Raising a lower bound a few operators at a time: 4 electrons in 6 orbitals of the singlet [B][GeH3]

The singlet BGeH₃ (SMILES [B][GeH3]). Its heavy atoms lie along y. Bond lengths in Å: B–Ge 1.96. We keep 4 electrons in 6 localized RHF/def2-SVP orbitals, and freeze the other 36. Filled in the mean field: 1 = σ(B–Ge), 2 = sp(B). Empty: 3 = px(B), 4 = pz(B), 5 = σ*(B–Ge), 6 = outer sp(B). Outer orbitals lie beyond the valence shells.

Let a_p and b_p remove an up and a down electron from orbital p, and E_pq = a_p†a_q + b_p†b_q. Then H = Σ h_pq E_pq + ½ Σ (pq|rs) (E_pq E_rs − δ_qr E_ps) is defined by these rounded integrals, with h_pq = h_qp and (pq|rs) = (qp|rs) = (rs|pq). Any others are set to zero. That can drop small repulsion integrals, apart from their mean field, which we add to h. With that and the rounding, this H is only a model of the active space. Energies are in millihartree.
h11 = −1830, h22 = −1509, h33 = −1467, h44 = −1467, h55 = −1050, h66 = −825, h12 = −113, h15 = −203, h16 = −19, h25 = −23, h26 = 240, h56 = −38
(11|11) = 563, (11|22) = 323, (11|33) = 398, (11|44) = 398, (11|55) = 447, (11|66) = 266, (22|22) = 494, (22|33) = 440, (22|44) = 440, (22|55) = 321, (22|66) = 404, (33|33) = 493, (33|44) = 442, (33|55) = 366, (33|66) = 356, (44|44) = 493, (44|55) = 366, (44|66) = 356, (55|55) = 403, (55|66) = 268, (66|66) = 360
(12|12) = 7, (13|13) = 31, (14|14) = 31, (15|15) = 89, (16|16) = 2, (23|23) = 75, (24|24) = 75, (25|25) = 24, (26|26) = 85, (34|34) = 26, (35|35) = 23, (36|36) = 17, (45|45) = 23, (46|46) = 17, (56|56) = 12
(11|12) = 2, (11|15) = 47, (11|25) = 38, (11|26) = −59, (11|56) = 25, (22|12) = 9, (22|15) = 80, (22|16) = 8, (22|25) = −38, (22|26) = −122, (22|56) = 29, (33|12) = 22, (33|15) = 97, (33|16) = 6, (33|25) = 2, (33|26) = −103, (33|56) = 24, (44|12) = 22, (44|15) = 97, (44|16) = 6, (44|25) = 2, (44|26) = −103, (44|56) = 24, (55|12) = 3, (55|15) = 42, (55|16) = 2, (55|25) = 24, (55|26) = −66, (55|56) = 26, (66|12) = 4, (66|15) = 61, (66|16) = 6, (66|25) = −36, (66|26) = −86, (66|56) = 20
(12|15) = 16, (12|25) = 4, (12|26) = −3, (12|56) = −2, (13|23) = 30, (13|35) = 24, (13|36) = −2, (14|24) = 30, (14|45) = 24, (14|46) = −2, (15|16) = 5, (15|25) = −7, (15|26) = −33, (15|56) = 5, (16|25) = −2, (16|26) = −6, (16|56) = 3, (23|35) = 20, (23|36) = −13, (24|45) = 20, (24|46) = −13, (25|26) = 14, (25|56) = −3, (26|56) = −26, (35|36) = −3, (45|46) = −3

E₀ is the lowest energy of this finite-basis H for N↑ = 2 up and N↓ = 2 down electrons. Write u_p = a_p†a_p and d_p = b_p†b_p for the occupations. ⟨H⟩ is linear in the moments, the expectation values of normal-ordered products, which make up the reduced density matrices (RDMs). As H is real, we can take the state to be real, so that a product and its adjoint have the same moment. We also average every state over exchanging up and down, so that ⟨d1⟩ = ⟨u1⟩ and so on. Minimizing ⟨H⟩ over all values of the moments that meet a chosen set of necessary conditions is a semidefinite program, and gives a lower bound (the variational 2-RDM method, or bootstrap).

The N-representability conditions that we impose are:
- Sum rules: ⟨(N↑ − 2)X⟩ = ⟨(N↓ − 2)X⟩ = 0, where X is 1, a_p†a_q or b_p†b_q.
- Box bounds: a product of occupations has a moment between 0 and 1, and any other moment is within ±0.5.
- ⟨A†A⟩ ≥ 0 for each single operator A that is a product of one or two creators or annihilators.
- The square O†O has ⟨O†O⟩ ≥ 0 for every real combination O of the operators in a chosen basis, so that their moment matrix ⟨A†B⟩ is positive semidefinite. It has a block for each way of changing N↑ and N↓, up to exchanging them: a†a (with b†b and 1), a†b, aa, ba, a†a†, a†b†, a and a†. Complete blocks give the P (pair), Q (hole pair) and G (particle–hole) conditions.

This H is small enough to diagonalize, so we do that first. To make a trial state, we take the main kets of the exact lowest state, and optimize and round their amplitudes. This trial state, which we don't normalize, gives an upper bound. In its kets, pq creates the singlet pair a_p†b_q† + a_q†b_p†, and pp creates a_p†b_p†.
ψ = 100|11 22⟩ − 17|11 33⟩ − 17|11 44⟩ − 7|11 66⟩ − 6|22 55⟩ + 2|11 25⟩ − 2|11 55⟩ + 2|12 33⟩ + 2|12 44⟩ + 2|15 26⟩ − 2|22 33⟩ − 2|22 44⟩ − |11 56⟩ − |12 55⟩ + |33 55⟩ + |44 55⟩
Its energy is U ≈ −4388.316, and its correlation energy, counted from its first ket, is 45. The orbitals hold 1.99, 1.88, 0.06, 0.06, 0.01 and 0.01 electrons, each rounded separately. By the gap we mean U minus the lower bound, and by a gain or loss a rise or fall of the lower bound. We also solve with complete blocks beforehand, and use that bound and E₀ to judge our progress and decide when to stop.

We start with the operators that act only within orbitals {1, 5}:
Block a†a: 1, u1, a1†a5, a5†a1, u5, d1, b1†b5, b5†b1, d5
Block a†b: a1†b1, a1†b5, a5†b1, a5†b5
Block aa: a5a1
Block ba: b1a1, b5a1, b1a5, b5a5
Block a†a†: a1†a5†
Block a†b†: a1†b1†, a1†b5†, a5†b1†, a5†b5†
Block a: a1, a5
Block a†: a1†, a5†
The bound is then −8044.

At each step we look for single operators or small groups that would rule out the current minimizer, and shortlist them, mainly by cheap estimates that use ψ. We try each candidate by solving again, and keep the one that raises the bound most per operator. Those that we show or work through are picked afterwards: the winner, and a sample that favours large gains and violations. Choices are made before rounding, and ties or very near ties are broken arbitrarily. Gains, losses and computed bounds follow from the rounded gaps, so a very small gain or loss shows as zero. Moments, matrix entries, weights and other diagnostics are each rounded from unrounded values, so they can disagree in the last digits, or show as zero when small. Numbers are computed in floating point unless they are called proved. Proved bounds are rounded outwards, and the windows between them come from the printed numbers, as do percentages. By the minimizer we mean the optimal moments, taken near their analytic centre if they aren't unique.

The dual solution is a certificate: it writes ⟨H⟩ as the bound plus nonnegative terms, such as weighted squares. A term's slack is its value in ψ, so the slacks add up to the gap and show where the bound, or ψ, falls short. In a tight certificate, an operator's square can therefore have a large weight only if the operator nearly annihilates ψ. A certificate's split into squares isn't unique, so squares that we quote in different places can come from different splits.

Step 1. The gap is 3656. We try 31 candidates, and show 8.
(a) The minimizer has ⟨d1a2†a5⟩ = −0.5 (0.02 in ψ; coefficient 152 in ⟨H⟩, counting every term with this moment), ⟨a2†a5⟩ = 0.5 (0.02 in ψ; coefficient −92 in ⟨H⟩), ⟨u2⟩ = 1, ⟨u5⟩ = 0.00, ⟨u1d2⟩ = 1.00 and ⟨u1d5⟩ = 0. For O = a1†b2 − a1†b5,
⟨O†O⟩ = [⟨u2⟩ − ⟨u1d2⟩] + [⟨u5⟩ − ⟨u1d5⟩] − 2[⟨a2†a5⟩ − ⟨d1a2†a5⟩] = 0.00 + 0.00 − 2.00 = −2.00, against 0.01 in ψ.
Adding a1†b2 would constrain ⟨a1†a2⟩, ⟨d1a2†a5⟩, ⟨a1†b1†b5a2⟩, ⟨d1a1†a2⟩ and 2 more, whose box-bound terms have slack 143 + 57 + 32 + 29 + 37 = 298. It gains 169.
(b) The minimizer has ⟨u1a2†a5⟩ = −0.5 (0.02 in ψ; coefficient 88 in ⟨H⟩), ⟨u1u2⟩ = 1.00 and ⟨u1u5⟩ = 0. For O = b1†b2 − b1†b5,
⟨O†O⟩ = [⟨u2⟩ − ⟨u1u2⟩] + [⟨u5⟩ − ⟨u1u5⟩] − 2[⟨a2†a5⟩ − ⟨u1a2†a5⟩] = 0.00 + 0.00 − 2.00 = −2.00, against 0.01 in ψ.
Adding b1†b2 would constrain ⟨a1†a2⟩, ⟨u1a2†a5⟩, ⟨a1†b1†b5a2⟩, ⟨a1†b2†b1a5⟩ and 3 more, whose box-bound terms have slack 143 + 66 + 32 + 32 + 78 = 351. It gains 372.
(c) The minimizer has ⟨a1†a6†a5a2⟩ = −0.5 (0.00 in ψ; coefficient 124 in ⟨H⟩), ⟨u6⟩ = 0 and ⟨u2u6⟩ = 0. For O = a1†a5 − a2†a6,
⟨O†O⟩ = [⟨u5⟩ − ⟨u1u5⟩] + [⟨u6⟩ − ⟨u2u6⟩] + 2⟨a1†a6†a5a2⟩ = 0.00 + 0.00 − 1.00 = −1.00, against 0.01 in ψ.
Adding a2†a6 would constrain ⟨a1†b6†b2a5⟩, ⟨a1†b2†b6a5⟩, ⟨a1†a6†a5a2⟩, ⟨a1†a2†a6a5⟩ and 4 more, whose box-bound terms have slack 66 + 64 + 62 + 60 + 118 = 370. It gains 525.
Gains from other candidates: a1†a2 → 372; a2†a5 and a2†a6 → 840; b2†b6 → 525; b6†b2 → 366; a2† → 210.
We keep a2†a6, which moves an electron from outer sp(B) to sp(B). Since a2†a6 takes an electron from the nearly empty outer sp(B), it nearly annihilates ψ, and its square averages to only 0.0054 there. The new certificate has a2†a6 in the square of a2†a6 + 0.09 d1 − 0.07 b1†b5 − 0.12 + …, with weight 970, and its cross terms with a2†a6 supply all of the coefficient −132 of ⟨a1†b6†b2a5⟩ in ⟨H⟩.

Step 2. The gap is 3131. We try 31 candidates, and show 8.
Slack in each block or other part of the certificate, leaving out any that rounds to zero: box bounds 3107, single operators 12, a†a 11, ba 1.
Terms with most slack, taking at most one from each block: 283(0.5 − ⟨a1†a2⟩) has 143; 194(0.5 − ⟨d2a2†a5⟩) has 93.
(a) The minimizer has ⟨a5†a6⟩ = −0.5 (0.00 in ψ; coefficient −152 in ⟨H⟩) and ⟨u2a5†a6⟩ = 0.5 (0.00 in ψ; coefficient 60 in ⟨H⟩). For A = a2†a5, B = a2†a6, C = b1†b6 and D = b2†b5,
⟨A†A⟩ = ⟨u5⟩ − ⟨u2u5⟩ = 0.00
⟨A†B⟩ = ⟨a5†a6⟩ − ⟨u2a5†a6⟩ = −1, ⟨B†B⟩ = ⟨u6⟩ − ⟨u2u6⟩ = 0.01
⟨A†C⟩ = ⟨a1†b5†b2a6⟩ = 0.5, ⟨B†C⟩ = ⟨a1†b6†b2a6⟩ = 0.5, ⟨C†C⟩ = ⟨u6⟩ − ⟨u1u6⟩ = 0
⟨A†D⟩ = ⟨a2†b5†b2a5⟩ = −0.5, ⟨B†D⟩ = ⟨a2†b5†b2a6⟩ = −0.5, ⟨C†D⟩ = −⟨a1†a5†a6a2⟩ = 0, ⟨D†D⟩ = ⟨u5⟩ − ⟨u2u5⟩ = 0.00
So O = A + B − 0.6C + 0.6D has ⟨O†O⟩ = −4.4, against 0.01 in ψ.
Adding a2†a5, b1†b6 and b2†b5 would constrain ⟨u1a2†a5⟩, ⟨a5†a6⟩, ⟨d1a2†a5⟩, ⟨a2†b5†b2a6⟩ and 13 more, whose box-bound terms have slack 66 + 60 + 57 + 28 + 188 = 399. They gain 473, and separately they gain 315, 88 and 308.
(b) The minimizer has ⟨a1†a2⟩ = 0.5 (−0.01 in ψ; coefficient −452 in ⟨H⟩), ⟨u1⟩ = 1.00 and ⟨u2⟩ = 0.99. For O = a1† + a2†,
⟨O†O⟩ = [1 − ⟨u1⟩] + [1 − ⟨u2⟩] − 2⟨a1†a2⟩ = 0.00 + 0.01 − 1.00 = −0.99, against 0.08 in ψ.
Adding a2† would constrain ⟨a1†a2⟩ and ⟨a2†a5⟩, whose box-bound terms have slack 143 + 23 = 166. It gains 207.
(c) The minimizer has ⟨u1a2†a5⟩ = −0.5 (0.02 in ψ; coefficient 88 in ⟨H⟩), ⟨a2†a5⟩ = 0.5 (0.02 in ψ; coefficient −92 in ⟨H⟩), ⟨u5⟩ = 0.00, ⟨u1u2⟩ = 0.99 and ⟨u1u5⟩ = 0. For O = b1†b2 − b1†b5,
⟨O†O⟩ = [⟨u2⟩ − ⟨u1u2⟩] + [⟨u5⟩ − ⟨u1u5⟩] − 2[⟨a2†a5⟩ − ⟨u1a2†a5⟩] = 0.00 + 0.00 − 2.00 = −2.00, against 0.01 in ψ.
Adding b1†b2 would constrain ⟨a1†a2⟩, ⟨u1a2†a5⟩, ⟨a1†b1†b5a2⟩, ⟨a1†b2†b1a5⟩ and 4 more, whose box-bound terms have slack 143 + 66 + 32 + 32 + 84 = 357. It gains 377.
Gains from other candidates: a2†a1 → 336; b1†b6 → 88; b2†b5 → 308; a3†b3 → 101; a2†b1† → 174.
We keep b1†b2, which moves an electron from sp(B) to σ(B–Ge). Since b1†b2 puts an electron into the nearly full σ(B–Ge), it nearly annihilates ψ, and its square averages to only 0.0053 there. The new certificate has b1†b2 in the square of b1†b2 − 0.23 d1 − 0.09 b1†b5 + 0.04 + …, with weight 819, and its cross terms with b1†b2 supply −308 of the coefficient −452 of ⟨a1†a2⟩ in ⟨H⟩.

Step 3. The gap is 2754. We try 30 candidates, and show 9.
(a) The minimizer has ⟨a4†b5†b4a5⟩ = −0.5 (0.00 in ψ; coefficient 46 in ⟨H⟩), ⟨u4⟩ = 0.02, ⟨u5⟩ = 0.02, ⟨u4d4⟩ = 0 and ⟨u5d5⟩ = 0.02. For O = a4†b4 − a5†b5,
⟨O†O⟩ = [⟨u4⟩ − ⟨u4d4⟩] + [⟨u5⟩ − ⟨u5d5⟩] + 2⟨a4†b5†b4a5⟩ = 0.02 + 0.00 − 1.00 = −0.98, against less than 0.01 in ψ.
Adding a4†b4 would constrain ⟨a1†b4†b5a4⟩, ⟨a1†b4†b1a4⟩ and ⟨a4†b5†b4a5⟩, whose box-bound terms have slack 48 + 31 + 23 = 102. It gains 99.
(b) The minimizer has ⟨a5†a6⟩ = −0.5 (0.00 in ψ; coefficient −152 in ⟨H⟩), ⟨u2a5†a6⟩ = 0.5 (0.00 in ψ; coefficient 60 in ⟨H⟩), ⟨u6⟩ = 0.01, ⟨u2u5⟩ = 0.02 and ⟨u2u6⟩ = 0. For O = a2†a5 + a2†a6,
⟨O†O⟩ = [⟨u5⟩ − ⟨u2u5⟩] + [⟨u6⟩ − ⟨u2u6⟩] + 2[⟨a5†a6⟩ − ⟨u2a5†a6⟩] = 0.00 + 0.01 − 2.00 = −1.99, against 0.01 in ψ.
Adding a2†a5 would constrain ⟨d1a2†a5⟩, ⟨a5†a6⟩, ⟨d5a2†a5⟩, ⟨a1†b5†b2a5⟩ and 4 more, whose box-bound terms have slack 75 + 60 + 44 + 14 + 38 = 231. It gains 190.
Gains from other candidates: a1†a2 → 10; a1†a6 → 114; a5†a6, b1†b6 and b5†b6 → 297; b5†b6 → 155; a1†b6 → 24; b4a4 → 94; a6 → 60.
We keep a2†a5, which moves an electron from σ*(B–Ge) to sp(B).

Step 4. The gap is 2564. We try 31 candidates, and show 13.
(a) The minimizer has ⟨d6a2†a5⟩ = 0.5 (0.00 in ψ; coefficient −144 in ⟨H⟩), ⟨u5⟩ = 0.02, ⟨u6⟩ = 0.01 and ⟨u2u5⟩ = 0.02. For O = a2†a5 − d6,
⟨O†O⟩ = [⟨u5⟩ − ⟨u2u5⟩] + ⟨u6⟩ − 2⟨d6a2†a5⟩ = 0.00 + 0.01 − 1.00 = −0.99, against 0.01 in ψ.
Adding d6 would constrain ⟨d6a1†a5⟩, ⟨u6a1†a2⟩, ⟨d6a2†a6⟩, ⟨u6a1†a5⟩ and ⟨d6a2†a5⟩, whose box-bound terms have slack 38 + 36 + 34 + 30 + 11 = 149. It gains 238.
(b) The minimizer has ⟨a5†a6⟩ = −0.50 (0.00 in ψ; coefficient −152 in ⟨H⟩), ⟨u1a5†a6⟩ = 0.5 (0.00 in ψ; coefficient 80 in ⟨H⟩), ⟨u1u5⟩ = 0.00 and ⟨u1u6⟩ = 0.01. For O = b1†b5 + b1†b6,
⟨O†O⟩ = [⟨u5⟩ − ⟨u1u5⟩] + [⟨u6⟩ − ⟨u1u6⟩] + 2[⟨a5†a6⟩ − ⟨u1a5†a6⟩] = 0.02 + 0.00 − 2.00 = −1.98, against less than 0.01 in ψ.
Adding b1†b6 would constrain ⟨u5a1†a6⟩, ⟨u1a5†a6⟩, ⟨a1†b6†b2a6⟩, ⟨d1a1†a6⟩ and 4 more, whose box-bound terms have slack 22 + 14 + 12 + 11 + 31 = 90. It gains 108.
Gains from other candidates: a1†a6 → 128; a2†a4 and b2†b4 → 72; a6†a1 → 59; u6 → 152; d2 → 214; b2†b5 → 54; b2†b6 → 117; d4 → 126; a4†b4 → 99; b4a4 → 95; a6 → 51.
We keep d6, which counts the down electrons in outer sp(B).

Step 5. The gap is 2326. We try 30 candidates, and show 7.
Terms with most slack: 170(0.5 + ⟨a2†b6†b2a6⟩) has 85; 160(0.5 − ⟨d2a2†a5⟩) has 77; 150(0.5 + ⟨a2†b3†b2a3⟩) has 75.
(a) The minimizer has ⟨d2a2†a5⟩ = 0.5 (0.02 in ψ; coefficient −152 in ⟨H⟩), ⟨u2⟩ = 0.97, ⟨u5⟩ = 0.04, ⟨u2u5⟩ = 0.02 and ⟨a2†a5⟩ = −0.12. For O = a2†a5 − 0.8 d2 + 0.6,
⟨O†O⟩ = [⟨u5⟩ − ⟨u2u5⟩] + 0.64⟨u2⟩ + 0.36 − 1.6⟨d2a2†a5⟩ + 1.2⟨a2†a5⟩ − 0.96⟨u2⟩ = 0.02 + 0.62 + 0.36 − 0.80 − 0.14 − 0.93 = −0.87, against 0.053 in ψ.
Adding d2 would constrain ⟨d2a2†a5⟩, ⟨d2a2†a6⟩, ⟨d2a1†a5⟩ and ⟨u2a1†a5⟩, whose box-bound terms have slack 77 + 38 + 34 + 6 = 155. It gains 225.
(b) The minimizer has ⟨a2†b4†b2a4⟩ = −0.5 (0.00 in ψ; coefficient 150 in ⟨H⟩), ⟨u4⟩ = 0.02 and ⟨u2d4⟩ = 0.01. For O = a2†b4† + a4†b2†,
⟨O†O⟩ = 2[1 − ⟨u2⟩ − ⟨u4⟩ + ⟨u2d4⟩] + 2⟨a2†b4†b2a4⟩ = 0.04 − 1.00 = −0.96, against 0.07 in ψ.
Adding a2†b4† and a4†b2† would constrain ⟨a2†b4†b2a4⟩, whose box-bound term has slack 75. They gain 68, though neither helps alone.
Gains from other candidates: b1†b6 → 107; b5†b6 → 149; a3†b3 → 98; a4†b4† → 64; a6 → 48.
We keep d2, which counts the down electrons in sp(B). To see why d2 and u1 go together, note that d2|11 22⟩ = u1|11 22⟩. So this ket of ψ is annihilated by d2 − u1. Its square averages to 0.064 in ψ, against 0.94 for d2 alone. The new certificate has d2 in the square of d2 + 0.95 b1†b2 − 0.6 u1 − 0.19 a2†a6 + …, with weight 204, and its cross terms with d2 supply −76 of the coefficient −488 of ⟨d2a2†a6⟩ in ⟨H⟩.

Step 6. The gap is 2101. We try 31 candidates, and show 8.
Slack by part: box bounds 2069, single operators 4, a†a 28.
(a) The minimizer has ⟨u5a1†a6⟩ = 0.5 (0.00 in ψ; coefficient −12 in ⟨H⟩), ⟨a1†a6⟩ = −0.5 (0.00 in ψ; coefficient −76 in ⟨H⟩), ⟨u1⟩ = 0.99, ⟨u6⟩ = 0.01, ⟨u1u5⟩ = 0.00 and ⟨u5u6⟩ = 0.00. For O = b5†b6 + 0.6 b5†b1,
⟨O†O⟩ = [⟨u6⟩ − ⟨u5u6⟩] + 0.36[⟨u1⟩ − ⟨u1u5⟩] + 1.2[⟨a1†a6⟩ − ⟨u5a1†a6⟩] = 0.01 + 0.36 − 1.20 = −0.83, against 0.36 in ψ.
Adding b5†b6 would constrain ⟨a2†b6†b5a6⟩, ⟨u2a5†a6⟩, ⟨u5a1†a6⟩, ⟨u1a5†a6⟩ and 4 more, whose box-bound terms have slack 52 + 50 + 22 + 14 + 30 = 168. It gains 152.
(b) The minimizer has ⟨d1a5†a6⟩ = −0.5 (0.00 in ψ; coefficient 100 in ⟨H⟩), ⟨u1a5†a6⟩ = 0.5 (0.00 in ψ; coefficient 80 in ⟨H⟩), ⟨u5⟩ = 0.01 and ⟨u1d1⟩ = 0.99. For O = b6†b5 + 0.7 u1 − 0.7 d1,
⟨O†O⟩ = [⟨u5⟩ − ⟨u5u6⟩] + 0.98⟨u1⟩ + 1.4⟨d1a5†a6⟩ − 1.4⟨u1a5†a6⟩ − 0.98⟨u1d1⟩ = 0.01 + 0.97 − 0.70 − 0.70 − 0.97 = −1.39, against 0.01 in ψ.
Adding b6†b5 would constrain ⟨a2†b5†b6a6⟩, ⟨u2a5†a6⟩, ⟨u5a1†a6⟩, ⟨u1a5†a6⟩ and 4 more, whose box-bound terms have slack 52 + 50 + 22 + 14 + 30 = 168. It gains 169.
(c) The minimizer has ⟨a1†b5†b3a3⟩ = −0.5 (0.00 in ψ; coefficient 96 in ⟨H⟩), ⟨u3⟩ = 0.00, ⟨u1d5⟩ = 0.00, ⟨u3d3⟩ = 0 and ⟨a1†b5†b1a5⟩ = 0.00. For O = a1†b5† + a5†b1† + 0.7 a3†b3†,
⟨O†O⟩ = 2[1 − ⟨u1⟩ − ⟨u5⟩ + ⟨u1d5⟩] + 0.49[1 − 2⟨u3⟩ + ⟨u3d3⟩] + 2⟨a1†b5†b1a5⟩ + 2.8⟨a1†b5†b3a3⟩ = 0.00 + 0.49 + 0.00 − 1.40 = −0.91, against 0.48 in ψ.
Adding a3†b3† would constrain ⟨a1†b5†b3a3⟩, ⟨a1†b1†b3a3⟩ and ⟨a3†b3†b5a5⟩, whose box-bound terms have slack 48 + 30 + 23 = 101. It gains 74.
Gains from other candidates: a1†a2 → 69; a5†a6 → 131; a6†a1 → 62; b1†b6 → 114; b4a4 → 97.
We keep b6†b5, which moves an electron from σ*(B–Ge) to outer sp(B).

Step 7. The gap is 1932. We try 31 candidates, and show 12.
(a) The minimizer has ⟨u6a2†a5⟩ = −0.5 (0.00 in ψ; coefficient −40 in ⟨H⟩), ⟨a2†b2†b6a5⟩ = −0.5 (−0.01 in ψ; coefficient 56 in ⟨H⟩), ⟨u2⟩ = 0.99, ⟨u5⟩ = 0.01, ⟨u2u5⟩ = 0.01, ⟨u2u6⟩ = 0, ⟨u5u6⟩ = 0, ⟨a2†a5⟩ = 0.01 and ⟨a2†b5†b6a5⟩ = 0.00. For O = a2†a5 − b6†b5 + 0.7 b6†b2,
⟨O†O⟩ = [⟨u5⟩ − ⟨u2u5⟩] + [⟨u5⟩ − ⟨u5u6⟩] + 0.49[⟨u2⟩ − ⟨u2u6⟩] − 2⟨a2†b5†b6a5⟩ + 1.4⟨a2†b2†b6a5⟩ − 1.4[⟨a2†a5⟩ − ⟨u6a2†a5⟩] = 0.00 + 0.01 + 0.49 + 0.00 − 0.70 − 0.71 = −0.91, against 0.43 in ψ.
Adding b6†b2 would constrain ⟨a2†b2†b6a6⟩, ⟨a2†b2†b6a5⟩, ⟨u6a2†a5⟩ and ⟨u2a1†a6⟩, whose box-bound terms have slack 74 + 27 + 16 + 6 = 123. It gains 128.
(b) The minimizer has ⟨d1a1†a6⟩ = 0.5 (0.00 in ψ; coefficient 0 in ⟨H⟩), ⟨a1†a6⟩ = −0.5 (0.00 in ψ; coefficient −76 in ⟨H⟩), ⟨u1⟩ = 0.99, ⟨u6⟩ = 0.01, ⟨u1u6⟩ = 0.01 and ⟨u1d1⟩ = 0.99. For O = a1†a6 + 0.7 u1 − 0.7 d1,
⟨O†O⟩ = [⟨u6⟩ − ⟨u1u6⟩] + 0.98⟨u1⟩ + 1.4⟨a1†a6⟩ − 1.4⟨d1a1†a6⟩ − 0.98⟨u1d1⟩ = 0.00 + 0.97 − 0.70 − 0.70 − 0.97 = −1.40, against less than 0.01 in ψ.
Adding a1†a6 would constrain ⟨d1a1†a6⟩, ⟨a1†b1†b6a5⟩, ⟨a1†b5†b1a6⟩, ⟨d5a1†a6⟩ and 2 more, whose box-bound terms have slack 11 + 10 + 10 + 7 + 11 = 49. It gains 52.
(c) The minimizer has ⟨a1†b5†b4a4⟩ = −0.5 (0.00 in ψ; coefficient 96 in ⟨H⟩), ⟨u4⟩ = 0.00, ⟨u1d5⟩ = 0.00 and ⟨u4d4⟩ = 0. For O = a1†b5† + 0.4 a4†b4†,
⟨O†O⟩ = [1 − ⟨u1⟩ − ⟨u5⟩ + ⟨u1d5⟩] + 0.16[1 − 2⟨u4⟩ + ⟨u4d4⟩] + 0.8⟨a1†b5†b4a4⟩ = 0.00 + 0.16 − 0.40 = −0.24, against 0.16 in ψ.
Adding a4†b4† would constrain ⟨a1†b5†b4a4⟩, ⟨a1†b1†b4a4⟩ and ⟨a4†b4†b5a5⟩, whose box-bound terms have slack 48 + 30 + 23 = 101. It gains 74.
Gains from other candidates: a5†a6, b1†b6 and b6†b1 → 142; u6 → 60; b1†b6 → 64; b2†b6 → 116; b5†b6 → 62; a1†b6 → 14; a3†b3 → 102; b3a3, b4a4 and b6a6 → 275; b4a4 → 97.
We keep b6†b2, which moves an electron from sp(B) to outer sp(B). Note that a2†a6|11 66⟩ = b6†b2|11 22⟩. These kets have amplitudes −7 and 100 in ψ, so they cancel in a2†a6 + 0.07 b6†b2. Its square averages to 0.00087 in ψ, against 0.0054 for a2†a6 alone.

In tables, O combines the new operators, and perhaps some already in the basis, so that its square has a negative average at the minimizer.

Step 8. The gap is 1804. We try 33 candidates, and show 7.
The off-diagonal moments that lower the minimizer's energy most, relative to ψ, are ⟨a2†b6†b2a6⟩ = −0.5 (0.00 in ψ; coefficient 170 in ⟨H⟩), ⟨a2†b3†b2a3⟩ = −0.5 (0.00 in ψ; coefficient 150 in ⟨H⟩) and ⟨a2†b4†b2a4⟩ = −0.5 (0.00 in ψ; coefficient 150 in ⟨H⟩).
add | O | ⟨O†O⟩ | in ψ | gain
a1†a6 | a1†a6 + 0.7 u1 − 0.7 d1 | −1.4 | <0.01 | 64
b1†b6 | b1†b6 − 0.7 u1 + 0.7 d1 | −1.4 | <0.01 | 58
b2†b6 | a2†a5 + b2†b6 | −1.0 | 0.01 | 114
b5†b6 | a2†a5 − b5†b6 | −1.0 | 0.01 | 61
a4†b4 | a1†b1 − a4†b4 | −1.0 | <0.01 | 102
b4a4 | b5a1 + b4a4 | −1.0 | 0.03 | 97
a3†b3† | a1†b5† + a5†b1† + 0.7 a3†b3† | −0.91 | 0.48 | 73
We keep b2†b6, which moves an electron from outer sp(B) to sp(B).

Step 9. The gap is 1690. We try 32 candidates, and show 10.
Terms with most slack: 150(0.5 + ⟨a2†b3†b2a3⟩) has 75; 150(0.5 + ⟨a2†b4†b2a4⟩) has 75; 120(0.5 + ⟨a1†b3†b2a3⟩) has 60.
(a) The minimizer has ⟨a1†b5†b3a3⟩ = −0.5 (0.00 in ψ; coefficient 96 in ⟨H⟩), ⟨u1⟩ = 0.99, ⟨u3⟩ = 0.00, ⟨u5⟩ = 0.01, ⟨u1d5⟩ = 0.00, ⟨u3d3⟩ = 0 and ⟨a1†b5†b1a5⟩ = 0.00. For O = a1†b5† + a5†b1† + 0.7 a3†b3†,
⟨O†O⟩ = 2[1 − ⟨u1⟩ − ⟨u5⟩ + ⟨u1d5⟩] + 0.49[1 − 2⟨u3⟩ + ⟨u3d3⟩] + 2⟨a1†b5†b1a5⟩ + 2.8⟨a1†b5†b3a3⟩ = 0.00 + 0.49 + 0.00 − 1.40 = −0.91, against 0.48 in ψ.
Adding a3†b3† would constrain ⟨a1†b5†b3a3⟩, ⟨a1†b1†b3a3⟩ and ⟨a3†b3†b5a5⟩, whose box-bound terms have slack 48 + 30 + 23 = 101. It gains 73.
(b) The minimizer has ⟨a3†b3†b4a4⟩ = −0.5 (0.03 in ψ; coefficient 52 in ⟨H⟩), ⟨a1†b5†b4a4⟩ = −0.5 (0.00 in ψ; coefficient 96 in ⟨H⟩) and ⟨u4d4⟩ = 0. For O = b5a1 + b3a3 + b4a4,
⟨O†O⟩ = ⟨u1d5⟩ + ⟨u3d3⟩ + ⟨u4d4⟩ + 2⟨a1†b5†b3a3⟩ + 2⟨a1†b5†b4a4⟩ + 2⟨a3†b3†b4a4⟩ = 0.00 + 0.00 + 0.00 − 1.00 − 1.00 − 1.00 = −3.00, against 0.11 in ψ.
Adding b3a3 and b4a4 would constrain ⟨a1†b5†b3a3⟩, ⟨a1†b5†b4a4⟩, ⟨a1†b1†b3a3⟩, ⟨a1†b1†b4a4⟩ and 3 more, whose box-bound terms have slack 48 + 48 + 30 + 30 + 74 = 230. They gain 221, and separately they gain 97 and 97.
Gains from other candidates: a1†a6 → 75; b1†b6 → 59; b2†b5 → 26; a4†b4 → 102; b3a3 → 97; b4a4 → 97; a1†b6† and a6†b1† → 16; a6†b1† → 14.
We keep b3a3 and b4a4.

Step 10. The gap is 1469. We try 31 candidates, and show 10.
add | O | ⟨O†O⟩ | in ψ | gain
a1†a6 | a1†a6 + 0.7 u1 − 0.7 d1 | −1.4 | <0.01 | 75
a6†a1 | a6†a1 − d1 − d5 + 1 | −2.0 | 1.0 | 59
b1†b6 | b1†b6 − 0.7 u1 + 0.7 d1 | −1.4 | <0.01 | 58
b2†b5 | a2†a5 + b2†b5 | −1.0 | <0.01 | 26
a3†b3 | a3†b3 − a5†b5 | −1.0 | <0.01 | 102
a4†b4 | a4†b4 − a5†b5 | −1.0 | <0.01 | 102
b2a2 | b3a3 + b5a5 + 0.8 b2a2 | −1.0 | 0.35 | 132
b5a2 | b5a2 + b3a3 | −1.0 | 0.03 | 81
b6a2 | b5a1 − b6a2 | −1.0 | <0.01 | 65
a6†b1† | a1†b1† − a6†b1† | −2.0 | 0.01 | 14
We keep b2a2, which takes a pair from sp(B). The new certificate has b2a2 in the square of b3a3 + b4a4 + 0.53 b2a2 + 0.32 b5a5 + …, with weight 142, and its cross terms with b2a2 supply all of the coefficient 150 of ⟨a2†b2†b3a3⟩ in ⟨H⟩.

Step 11. The gap is 1337. We try 32 candidates, and show 8.
Slack by part: box bounds 1307, single operators 1, a†a 20, ba 9.
(a) The minimizer has ⟨a3†b5†b3a5⟩ = −0.5 (0.00 in ψ; coefficient 46 in ⟨H⟩), ⟨u3⟩ = 0.08, ⟨u5⟩ = 0.02, ⟨u3d3⟩ = 0.08 and ⟨u5d5⟩ = 0.01. For O = a3†b3 − a5†b5,
⟨O†O⟩ = [⟨u3⟩ − ⟨u3d3⟩] + [⟨u5⟩ − ⟨u5d5⟩] + 2⟨a3†b5†b3a5⟩ = 0.00 + 0.01 − 1.00 = −0.99, against less than 0.01 in ψ.
Adding a3†b3 would constrain ⟨a1†b3†b5a3⟩, ⟨a1†b3†b1a3⟩ and ⟨a3†b5†b3a5⟩, whose box-bound terms have slack 48 + 31 + 23 = 102. It gains 102.
(b) The minimizer has ⟨d5a1†a6⟩ = 0.5 (0.00 in ψ; coefficient 8 in ⟨H⟩), ⟨a1†b5†b2a6⟩ = 0.5 (0.00 in ψ; coefficient −8 in ⟨H⟩), ⟨u6⟩ = 0.01, ⟨u1u6⟩ = 0.01 and ⟨u2u5⟩ = 0.01. For O = b1†b6 − 0.7 a2†a5 − 0.7 u5,
⟨O†O⟩ = [⟨u6⟩ − ⟨u1u6⟩] + 0.49[⟨u5⟩ − ⟨u2u5⟩] + 0.49⟨u5⟩ − 1.4⟨a1†b5†b2a6⟩ − 1.4⟨d5a1†a6⟩ = 0.00 + 0.00 + 0.01 − 0.70 − 0.70 = −1.39, against less than 0.01 in ψ.
Adding b1†b6 would constrain ⟨a1†b6†b2a6⟩, ⟨d1a1†a6⟩, ⟨a1†b1†b6a5⟩, ⟨a1†b5†b1a6⟩ and 2 more, whose box-bound terms have slack 12 + 11 + 10 + 10 + 11 = 54. It gains 58.
(c) The minimizer has ⟨a1†b2†b6a2⟩ = 0.5 (0.00 in ψ; coefficient −12 in ⟨H⟩), ⟨d6a1†a2⟩ = 0.5 (0.00 in ψ; coefficient 16 in ⟨H⟩), ⟨u1⟩ = 0.96, ⟨u1u2⟩ = 0.81 and ⟨u2u6⟩ = 0. For O = a2†a1 − 0.8 b2†b6 − 0.8 d6,
⟨O†O⟩ = [⟨u1⟩ − ⟨u1u2⟩] + 0.64[⟨u6⟩ − ⟨u2u6⟩] + 0.64⟨u6⟩ − 1.6⟨a1†b2†b6a2⟩ − 1.6⟨d6a1†a2⟩ = 0.15 + 0.01 + 0.01 − 0.80 − 0.80 = −1.43, against 0.07 in ψ.
Adding a2†a1 would constrain ⟨d6a1†a2⟩, ⟨d2a1†a2⟩, ⟨a1†b1†b2a2⟩, ⟨a1†b2†b6a2⟩ and ⟨a1†b6†b5a2⟩, whose box-bound terms have slack 36 + 26 + 10 + 6 + 4 = 82. It gains 85.
Gains from other candidates: a1†b6 → 13; a4†b4 → 102; b5a2 → 81; b2a5 → 81; a6†b1† → 14.
We keep a3†b3, which flips the spin in px(B). The new certificate has a3†b3 in the square of a3†b3 − 0.27 a1†b5 − 0.16 a1†b1 + 0.03 a5†b1 + …, with weight 199, and its cross terms with a3†b3 supply all of the coefficient 96 of ⟨a1†b3†b5a3⟩ in ⟨H⟩.

Step 12. The gap is 1235. We try 31 candidates, and show 8.
Terms with most slack: 150(0.5 + ⟨a2†b3†b2a3⟩) has 75; 150(0.5 + ⟨a2†b4†b2a4⟩) has 75.
(a) The minimizer has ⟨a4†b5†b4a5⟩ = −0.5 (0.00 in ψ; coefficient 46 in ⟨H⟩), ⟨u4⟩ = 0.09, ⟨u5⟩ = 0.02, ⟨u4d4⟩ = 0.09 and ⟨u5d5⟩ = 0.01. For O = a4†b4 − a5†b5,
⟨O†O⟩ = [⟨u4⟩ − ⟨u4d4⟩] + [⟨u5⟩ − ⟨u5d5⟩] + 2⟨a4†b5†b4a5⟩ = 0.00 + 0.01 − 1.00 = −0.99, against less than 0.01 in ψ.
Adding a4†b4 would constrain ⟨a1†b4†b5a4⟩, ⟨a1†b4†b1a4⟩, ⟨a3†b4†b3a4⟩ and ⟨a4†b5†b4a5⟩, whose box-bound terms have slack 48 + 31 + 26 + 23 = 128. It gains 128.
(b) The minimizer has ⟨a1†b4†b2a4⟩ = −0.5 (0.00 in ψ; coefficient 120 in ⟨H⟩), ⟨u1u4⟩ = 0.07 and ⟨u2u4⟩ = 0.01. For O = a1†a4 + 0.9 b2†b4,
⟨O†O⟩ = [⟨u4⟩ − ⟨u1u4⟩] + 0.81[⟨u4⟩ − ⟨u2u4⟩] + 1.8⟨a1†b4†b2a4⟩ = 0.02 + 0.06 − 0.90 = −0.82, against 0.023 in ψ.
Adding a1†a4 and b2†b4 would constrain ⟨a1†b4†b2a4⟩, whose box-bound term has slack 60. They gain 54, though neither helps alone.
(c) The minimizer has ⟨d6a1†a6⟩ = −0.5 (0.00 in ψ; coefficient 24 in ⟨H⟩), ⟨a1†b5†b1a6⟩ = −0.5 (0.00 in ψ; coefficient 20 in ⟨H⟩), ⟨u6⟩ = 0.01, ⟨u1u5⟩ = 0, ⟨u1u6⟩ = 0.01 and ⟨u6a1†a5⟩ = −0.01. For O = a1†a6 + 0.7 b1†b5 + 0.7 d6,
⟨O†O⟩ = [⟨u6⟩ − ⟨u1u6⟩] + 0.49[⟨u5⟩ − ⟨u1u5⟩] + 0.49⟨u6⟩ + 1.4⟨a1†b5†b1a6⟩ + 1.4⟨d6a1†a6⟩ + 0.98⟨u6a1†a5⟩ = 0.00 + 0.01 + 0.00 − 0.70 − 0.70 − 0.01 = −1.40, against less than 0.01 in ψ.
Adding a1†a6 would constrain ⟨a1†b2†b6a6⟩, ⟨a1†b6†b2a6⟩, ⟨d1a1†a6⟩, ⟨a1†b1†b6a5⟩ and 4 more, whose box-bound terms have slack 12 + 12 + 11 + 10 + 28 = 73. It gains 75.
Gains from other candidates: a2†a4 and b1†b4 → 54; b1†b6 → 58; a2†b2 → 108; b2a5 → 81; a1†b6† → 13.
We keep a4†b4, which flips the spin in pz(B). The new certificate has a4†b4 in the square of a4†b4 − 0.27 a1†b5 − 0.16 a1†b1 + 0.03 a5†b1 + …, with weight 198, and its cross terms with a4†b4 supply all of the coefficient 96 of ⟨a1†b4†b5a4⟩ in ⟨H⟩.

Step 13. The gap is 1107. We try 31 candidates, and show 8.
Off the diagonal, the energy is lowered most by ⟨a2†b3†b2a3⟩ = −0.5 (0.00 in ψ; coefficient 150 in ⟨H⟩), ⟨a2†b4†b2a4⟩ = −0.5 (0.00 in ψ; coefficient 150 in ⟨H⟩) and ⟨a1†b3†b2a3⟩ = −0.5 (0.00 in ψ; coefficient 120 in ⟨H⟩).
add | O | ⟨O†O⟩ | in ψ | gain
a1†a6 | a1†a6 + 0.7 b1†b5 + 0.7 d6 | −1.4 | <0.01 | 75
a1†b2 | a1†b2 − a3†b3 | −1.0 | <0.01 | 120
a2†b1 | a3†b3 − 0.9 a2†b1 | −0.81 | 0.048 | 116
a2†b2 | a2†b2 − 0.7 a3†b3 − 0.7 a5†b5 | −1.4 | <0.01 | 153
b4a1, b4a2, b2a4 | b4a2 + b2a4 + 0.9 b4a1 | −2.6 | 0.02 | 119
b2a5 | b2a5 + 0.9 b3a3 | −0.82 | 0.021 | 81
a1†b6† | a1†b1† − a1†b6† | −1.9 | 0.01 | 13
a1†b6†, a6†b1† | a1†b1† − 0.8 a1†b6† − 0.8 a6†b1† | −3.8 | 0.01 | 15
We keep a2†b2, which flips the spin in sp(B).

Step 14. The gap is 954. We try 31 candidates, and show 7.
Slack by part: box bounds 878, single operators 5, a†a 23, ba 47, a†b† 1.
add | O | ⟨O†O⟩ | in ψ | gain
b1†b6 | b1†b6 + 0.7 a1†a5 − 0.7 a2†a6 | −1.4 | 0.01 | 58
b6†b1 | a2†a6 − b6†b1 − d6 − 0.9 a1†a5 | −2.0 | 1.0 | 49
a1†b2 | a1†b2 − 0.8 a3†b3 + 0.6 a2†b2 | −1.4 | 0.01 | 138
a2†b1 | a3†b3 − 0.9 a2†b1 − 0.6 a2†b2 | −1.0 | 0.04 | 116
b2a1 | b2a1 + b3a3 + b4a4 | −1.2 | 1.0 | 82
b2a5 | b3a3 + b2a5 | −0.91 | 0.026 | 82
a2†b3†, a3†b1† | a3†b1† + 0.7 a2†b3† | −0.47 | 0.022 | 37
We keep a1†b2, which moves an electron from sp(B) to σ(B–Ge) and flips its spin.

Step 15. The gap is 816. We try 31 candidates, and show 6.
Terms with most slack: 120(0.5 + ⟨a1†b2†b3a3⟩) has 58; 120(0.5 + ⟨a1†b2†b4a4⟩) has 58; 104(0.5 − ⟨a2†b6†b5a6⟩) has 52.
Off the diagonal, the energy is lowered most by ⟨a1†a2⟩ = 0.25 (−0.01 in ψ; coefficient −452 in ⟨H⟩), ⟨d2a5†a6⟩ = −0.5 (0.00 in ψ; coefficient 116 in ⟨H⟩) and ⟨a1†b2†b3a3⟩ = −0.5 (−0.02 in ψ; coefficient 120 in ⟨H⟩).
add | O | ⟨O†O⟩ | in ψ | gain
a1†a6 | a1†a6 − 0.7 b2†b6 + 0.7 d6 | −1.4 | 0.01 | 75
a3†a6, b3†b6 | a3†a6 + b3†b6 | −1.0 | 0.01 | 17
a5†a6 | a5†a6 − b2†b6 | −1.0 | 0.01 | 90
b1†b6 | b1†b6 + 0.7 a1†a5 − 0.7 a2†a6 | −1.4 | 0.01 | 58
b2a1 | b3a3 + 0.6 b2a1 | −0.39 | 0.34 | 110
a6†b1† | a1†b1† − 0.9 a6†b1† | −1.7 | 0.01 | 11
We keep b2a1, which takes a pair from σ(B–Ge) and sp(B). The new certificate has b2a1 in the square of b3a3 + b4a4 + 0.76 b1a5 + 0.49 b2a1 + …, with weight 121, and its cross terms with b2a1 supply all of the coefficient 120 of ⟨a1†b2†b4a4⟩ in ⟨H⟩.

Steps 16 to 34, showing only what we keep:
step | gap | add | O | ⟨O†O⟩ | in ψ | gain
16 | 706 | a5†a6 | a5†a6 − b2†b6 | −1.0 | 0.01 | 90
17 | 616 | b5a2 | b5a2 + b3a3 | −0.91 | 0.026 | 83
18 | 533 | a2†b5 | a2†b5 − 0.8 a3†b3 | −0.69 | 0.001 | 82
19 | 451 | a1†a6 | a1†a6 − 0.7 b2†b6 − 0.7 d5 | −1.4 | 0.01 | 73
20 | 378 | b6a2 | b5a1 − b6a2 | −1.0 | <0.01 | 72
21 | 306 | a2†b6 | a2†b6 + 0.9 a3†b3 | −0.76 | 0.005 | 56
22 | 250.3 | a6†b6 | a5†b5 − a6†b6 | −1.0 | <0.01 | 54.2
23 | 196.1 | a1†a2 | d6 − 0.9 a1†a2 | −0.80 | 0.009 | 53.6
24 | 142.5 | b6a6 | b6a6 + 0.9 b3a3 | −0.85 | 0.047 | 40.9
25 | 101.6 | b2†b1 | a1†a2 − 0.8 b2†b1 | −0.46 | 0.032 | 13.7
26 | 87.9 | b6a5 | b6a5 − 0.9 b3a3 | −0.85 | 0.021 | 13.6
27 | 74.3 | a5†b6 | a5†b6 + 0.9 a3†b3 | −0.79 | 0.005 | 12.8
28 | 61.5 | a1†b6 | a1†b6 + 0.9 a3†b3 | −0.79 | <0.001 | 8.9
29 | 52.6 | b6a1 | b6a1 − 0.9 b3a3 | −0.85 | 0.028 | 8.0
30 | 44.6 | b1a2 | b3a3 + b4a4 + 0.4 b2a1 + 0.4 b1a2 + 0.4 b2a2 | −0.070 | 0.25 | 6.2
31 | 38.4 | u2 | a1†a2 + b1†b2 + 0.8 u2 + 0.8 d2 − 1.3 | −0.24 | 0.23 | 8.0
32 | 30.4 | a1†b2†, a2†b2†, a3†b3†, a4†b4† | a1†b2† + a2†b2† + 0.3 a3†b3† + 0.3 a4†b4† | −0.16 | 0.039 | 15.4
33 | 14.96 | a2†b1† | a1†b2† + a2†b1† + 0.7 a2†b2† + 0.2 a3†b3† + 0.2 a4†b4† | −0.036 | 0.011 | 2.04
34 | 12.92 | b4a3, b3a4 | b4a3 + b3a4 | −0.14 | 0 | 3.47

With 39 operators added, the bound is −4397.77 and the gap is 9.45. We stop here to keep the program small.

Gains from completing one block: a†a → 3.57; a†b → 2.53; aa → 0.69; ba → 1.39; a†a† → 0.00; a†b† → 0.64.
Completing every block, which gives all of P, Q and G, would leave a gap of 3.58. Adding the T1 and T2 conditions as well, ⟨O†O + OO†⟩ ≥ 0 for every cubic O, would leave 0.815.

To see which of the first 18 choices still matter, we take each out of the final basis in turn:
operators | gain when added | loss if removed now
a2†a6 | 525 | 7.88
b1†b2 | 377 | 0.13
a2†a5 | 190 | 1.37
d6 | 238 | 0.33
d2 | 225 | 1.89
b6†b5 | 169 | 0.27
b6†b2 | 128 | 8.96
b2†b6 | 114 | 1.99
b3a3, b4a4 | 221 | 232.3
b2a2 | 132 | 23.6
a3†b3 | 102 | 330
a4†b4 | 128 | 330
a2†b2 | 153 | 174.5
a1†b2 | 138 | 127.0
b2a1 | 110 | 1.30
a5†a6 | 90 | 0.95
b5a2 | 83 | 79.8
a2†b5 | 82 | 81.2

Call an orbital full if it holds over 1.5 electrons in ψ, empty if under 0.5, and otherwise half-full. This is what the bound loses when a whole class of operators is taken out of the basis, leaving aside the constant and any linear operators:
takes electrons from | puts them into | operators | loss
full | full | 10 | 786
empty | full | 10 | 432
full | empty | 4 | 70.4
empty | empty | 10 | 954
empty, full | – | 6 | 147.4
full, full | – | 4 | 27.3
empty, empty | – | 7 | 247.8
– | empty, full | 3 | 0.19
– | full, full | 4 | 19.97
– | empty, empty | 3 | 19.93

The sum-of-squares certificate for the conditions that we chose, rounded to rational numbers and verified in exact arithmetic, proves E₀ ≥ −4397.77. These are some of its main squares:
weight | operator | slack
431 | a2†a6 − 0.41 b1†b5 − 0.32 a1†a5 + 0.22 b2†b6 + … | 1.4
276 | b6a6 + 0.22 b6a5 + 0.13 b2a2 + 0.11 b5a5 + … | 0.4
225 | b4a4 + 0.39 b1a5 − 0.23 b5a1 + 0.2 b2a2 + … | 0.4
224 | b3a3 + 0.36 b1a5 − 0.21 b5a1 + 0.18 b2a2 + … | 0.3
206 | a1†b1† + 0.29 a1†b2† + 0.29 a2†b1† + 0.22 a2†b2† + … | 0.7
116 | a2†b2† + 0.67 a1†b2† + 0.67 a2†b1† + 0.28 a1†b5† + … | 1.3
Note that b6a6|11 66⟩ = b2a2|11 22⟩. These kets have amplitudes −7 and 100 in ψ, so they cancel in b6a6 + 0.07 b2a2. Its square averages to 0.000020 in ψ, against 0.0046 for b6a6 alone.

With the trial state, we have proved −4397.77 ≤ E₀ ≤ −4388.31, a window of 9.46, or 21% of ψ's correlation energy. Our earlier diagonalization gave E₀ ≈ −4389.12, so the lower bound is off by 8.65 and the upper by 0.81.